Certifying the spin gap of a C₁₀H₁₀ hydrocarbon with one hexagon in the Pariser–Parr–Pople model

The molecule is C₁₀H₁₀, with the SMILES C=CC=C1C=CC(=C)C=C1. Its 10 carbons, numbered in that order, have one π orbital each, and the 10 bonds are 1–2–…–8, 9–10, 4–10 and 7–9. The Hamiltonian is H = −Σ tᵢⱼhᵢⱼ + U Σ nᵢ↑nᵢ↓ + Σ Vᵢⱼ(nᵢ − 1)(nⱼ − 1), where hᵢⱼ = Σσ (c†ᵢσ cⱼσ + h.c.) hops along a bond. The hopping tᵢⱼ is 2.2 eV on 2–3, 4–5, 4–10, 6–7 and 7–9, and 2.6 eV on the other bonds, with U = 11.13 eV. The geometry is idealized as flat, with bonds of 1.4 Å, regular rings, radial bonds from the rings and 120° angles in the chains; 1–2–3–4 and 2–3–4–10 are trans. The last sum has each pair of atoms once. At r Å apart, Vᵢⱼ is the Mataga–Nishimoto form U/(1 + Ur/14.4) rounded to 0.01 eV, which at the shortest distances gives 5.35 eV at 1.40 Å, 3.87 eV at 2.425 Å and 3.52 eV at 2.80 Å.

For 10 π electrons in this finite lattice model, E(S) is the lowest energy with total spin S. Which spin lies lowest, and by how much?

Bounds are rounded outwards (lower ones down, upper ones up). Gaps and percentages come from the rounded numbers.

The Hückel levels are ±5.215, ±3.978, ±2.752, ±2.600 and ±0.800 eV, so 10 free electrons close a shell below a gap of 1.600 eV. Atom by atom, the frontier orbitals are (0.42, 0.13, −0.45, −0.25, 0.22, 0.28, −0.16, −0.52, 0.28, 0.22) at −0.800 eV and (0.42, −0.13, −0.45, 0.25, 0.22, −0.28, −0.16, 0.52, −0.28, 0.22) at 0.800 eV. Atoms 1, 3, 5, 7 and 10 form one sublattice, against five in the other, so Ovchinnikov's rule suggests S = 0. The table has the first four of the six possible spins.

S | multiplets | free electrons | E(S) ≤ (Lanczos vector)
0 | 19,404 | −30.69 | −18.721
1 | 29,700 | −29.09 | −17.617
2 | 12,375 | −23.89 | −14.492
3 | 1,925 | −18.39 | −10.867

The trial states suggest Δ = E(1) − E(0) ≈ 1.104 eV, but a positive lower bound on Δ needs a lower bound on E(1) above −18.721 eV. We minimize ⟨H⟩ over moments for which ⟨A†B⟩ is a positive semidefinite matrix, and verify the dual solution in interval arithmetic. The sector enters as ⟨A†Z⟩ = 0 for Z = Σnᵢ − 10 and the total Sᶻ − S and S⁺, which annihilate a multiplet's top state. Moments are averaged over particle–hole conjugation. Rung 0 draws A and B from 1, cᵢσ, nᵢ, nᵢ↑nᵢ↓, cᵢ↑cᵢ↓ and the spins Sᵢ, and each later rung adds a family, all together with adjoints, spin-rotated images and i ↔ j.

rung | added | moments | seconds | E(0) ≥ | E(1) ≥ | Δ ≥ | Δ ≤
0 | – | 215 and 380 | 0.3 | −30.693 | −29.092 | −10.371 | 13.076
1 | nᵢ↓cᵢ↑ on the 10 atoms | 280 and 515 | 0.4 | −21.480 | −20.415 | −1.694 | 3.863
2 | c†ᵢσ cⱼσ′ and cᵢσ cⱼσ′ on the 10 bonds | 594 and 1260 | 2.6 | −20.106 | −18.862 | −0.141 | 2.489
3 | Sᶻᵢcⱼ↑ + S⁻ᵢcⱼ↓ on the 10 bonds | 820 and 1712 | 4.9 | −19.423 | −18.415 | 0.306 | 1.806
4 | nᵢcⱼ↑ on the 10 bonds | 1178 and 2440 | 13 | −19.269 | −18.236 | 0.485 | 1.652
5 | c†ⱼ↓cᵢ↑cᵢ↓ on the 10 bonds | 1668 and 3432 | 34 | −19.165 | −18.124 | 0.597 | 1.548

Rung 3 is the first to prove Δ > 0, and the last bracket is 86% as wide as the expected gap. For the other spins, rung 1 without the condition on S⁺ gives E(S) ≥ −17.265 eV for all S ≥ 2. So the ground state is a singlet, as the sublattice count suggested, and these bounds put every other spin at least 0.597 eV higher. The differences of each rung's two lower bounds, 1.065, 1.244, 1.008, 1.033 and 1.041 eV from rung 1 on, are only estimates. At rung 3, a rotation-invariant mixture with only ⟨S²⟩ ≥ 2 has 820 moments and gives E(1) ≥ −19.410 eV, a loss of 0.995 eV. Keeping Sᶻ = 1 but dropping the condition on S⁺ gives −18.416 eV, a loss of 0.001 eV.

Some uncertified moments at rung 5, beside the trial states', are:

moment | S = 0, optimum | S = 0, trial | S = 1, optimum | S = 1, trial
⟨Sᶻ₁⟩ | 0.000 | 0.000 | 0.199 | 0.210
⟨Sᶻ₂⟩ | 0.000 | 0.000 | −0.041 | −0.064
⟨Sᶻ₃⟩ | 0.000 | 0.000 | 0.230 | 0.270
⟨Sᶻ₄⟩ | 0.000 | 0.000 | 0.035 | 0.035
⟨Sᶻ₅⟩ | 0.000 | 0.000 | 0.053 | 0.034
⟨Sᶻ₆⟩ | 0.000 | 0.000 | 0.087 | 0.089
⟨Sᶻ₇⟩ | 0.000 | 0.000 | −0.008 | −0.031
⟨Sᶻ₈⟩ | 0.000 | 0.000 | 0.307 | 0.335
⟨h₁₂⟩ | 1.547 | 1.621 | 1.385 | 1.423
⟨h₂₃⟩ | 0.813 | 0.705 | 0.988 | 0.966
⟨h₃₄⟩ | 1.310 | 1.398 | 0.923 | 0.834
⟨h₄₅⟩ | 0.800 | 0.713 | 0.998 | 1.026
⟨h₄,₁₀⟩ | 0.799 | 0.712 | 0.998 | 1.023
⟨h₅₆⟩ | 1.489 | 1.550 | 1.261 | 1.285
⟨h₆₇⟩ | 0.781 | 0.691 | 0.964 | 0.960
⟨h₇₈⟩ | 1.398 | 1.490 | 1.054 | 1.055
electrons per orbital at −2.600 | 1.885 | 1.885 | 1.831 | 1.864
electrons per orbital at −0.800 | 1.611 | 1.694 | 1.100 | 1.060
electrons per orbital at 0.800 | 0.389 | 0.306 | 0.900 | 0.940
electrons per orbital at 2.600 | 0.115 | 0.115 | 0.169 | 0.136